The mixture A₃B₂ in a one-dimensional trap, with Gaussian forces

Three bosons A of mass 2 and two bosons B of mass 1 move in ℝ, each with p²/2m + ½mx² (ħ = ω = 1). A pair at distance r has V = −exp(−r²/2.25) for AA, V = −2 exp(−r²/2.25) for AB and V = 0 for BB. E is the ground-state energy.

Bounds, including those on the pairs' levels, are rounded outwards (lower ones down, upper ones up). The gap and percentages come from the printed numbers.

The total mass is 6 + 2 = 8. Post's identity makes H − 1/2 a sum of pair terms ½wp² + ½kr² + V, with k = mm′/8 and w = (m + m′)²/(8mm′). Bazley's projection certifies their levels.
pair | number | k | w | √(wk) | first order | level ≥
AA | 3 | 1/2 | 1/2 | 0.5000 | 0.2500 − 0.8321 | −0.6079
AB | 6 | 1/4 | 9/16 | 0.3750 | 0.1875 − 1.5492 | −1.5062
BB | 1 | 1/8 | 1/2 | 0.2500 | 0.1250 + 0 | 0.1250
So E ≥ 0.5 − 3 × 0.6079 − 6 × 1.5062 + 0.1250 = −10.2359.

The internal kinetic energy of A₃ and B₂ can be reshared, since any normalized mix of pᵢ − P/N, pⱼ − P′/N′ and two species' relative momentum is conjugate to r, with P and P′ their total momenta. A share s from N bosons of total mass M gives like pairs w = 4s/M, and n unlike pairs √w = Σ√(s(N − 1)²/Mn) + √((M + M′)²/8MM′n). A gives 0.545 (was 3/4) to AA and 0.455 (was 1/4) to AB; B gives 0.944 (was 3/4) to AB and 0.056 (was 1/4) to BB (0.33 s to optimize).
pair | w, rounded down | √(wk) | first order | level ≥
AA | 0.545 × 2/3 ≥ 0.36333 | 0.4262 | 0.2131 − 0.8516 | −0.6629
AB | [√(0.455 × 1/9) + √(0.944 × 1/12) + √(1/9)]² ≥ 0.70334 | 0.4193 | 0.2097 − 1.5138 | −1.4529
BB | 0.056 × 2 ≥ 0.11200 | 0.1183 | 0.0592 + 0 | 0.0591
Now E ≥ 0.5 − 3 × 0.6629 − 6 × 1.4529 + 0.0591 = −10.1470.

From above take exp(−½Σar²), with a = 0.78 for AA, 0.6 for AB and 0.17 for BB. A pair has ⟨r²⟩ = (1/2)R and ⟨exp(−r²/2.25)⟩ = (1 + R/2.25)^(−1/2), where R is its resistance in a network of conductances a. Modes within A have stiffness 3 × 0.78 + 2 × 0.6 = 3.54 and within B have stiffness 3 × 0.6 + 2 × 0.17 = 2.14. Energies are rounded up.
pair | R | (1/4)a(1/m + 1/m′) | (1/4)kR | ⟨V⟩ | all such pairs
AA | 2/3.54 ≈ 0.56497 | 0.19500 | 0.07063 | −0.89403 | −1.88520
AB | (2/3)/3.54 + (1/2)/2.14 + 1/3.600 ≈ 0.69975 | 0.22500 | 0.04374 | −1.74674 | −8.86800
BB | 2/2.14 ≈ 0.9346 | 0.08500 | 0.02921 | 0 | 0.11421
With the centre of mass, E ≤ −10.1389.

So −10.1470 ≤ E ≤ −10.1389. The gap 0.0081 is 0.061% of the trial state's Σ|⟨V⟩| = 13.2, and resharing closed 92% of Post's. Gaussians of the unrounded widths overshoot the reshared levels by totals of 0.0008 for AA, 0.0071 for AB and 0.0001 for BB, leaving 0.0001 for the trial state's extra kinetic energy and rounding.

Changing only AB gives:
V for AB | A's share to AB | Post | reshared | upper
2 exp(−r²/2.25) | 0.26 | 5.843 | 5.853 | 7.650
−exp(−r²/2.25) | 0.32 | −5.004 | −4.981 | −4.974
−4 exp(−r²/2.25) | 0.617 | −21.071 | −20.815 | −20.805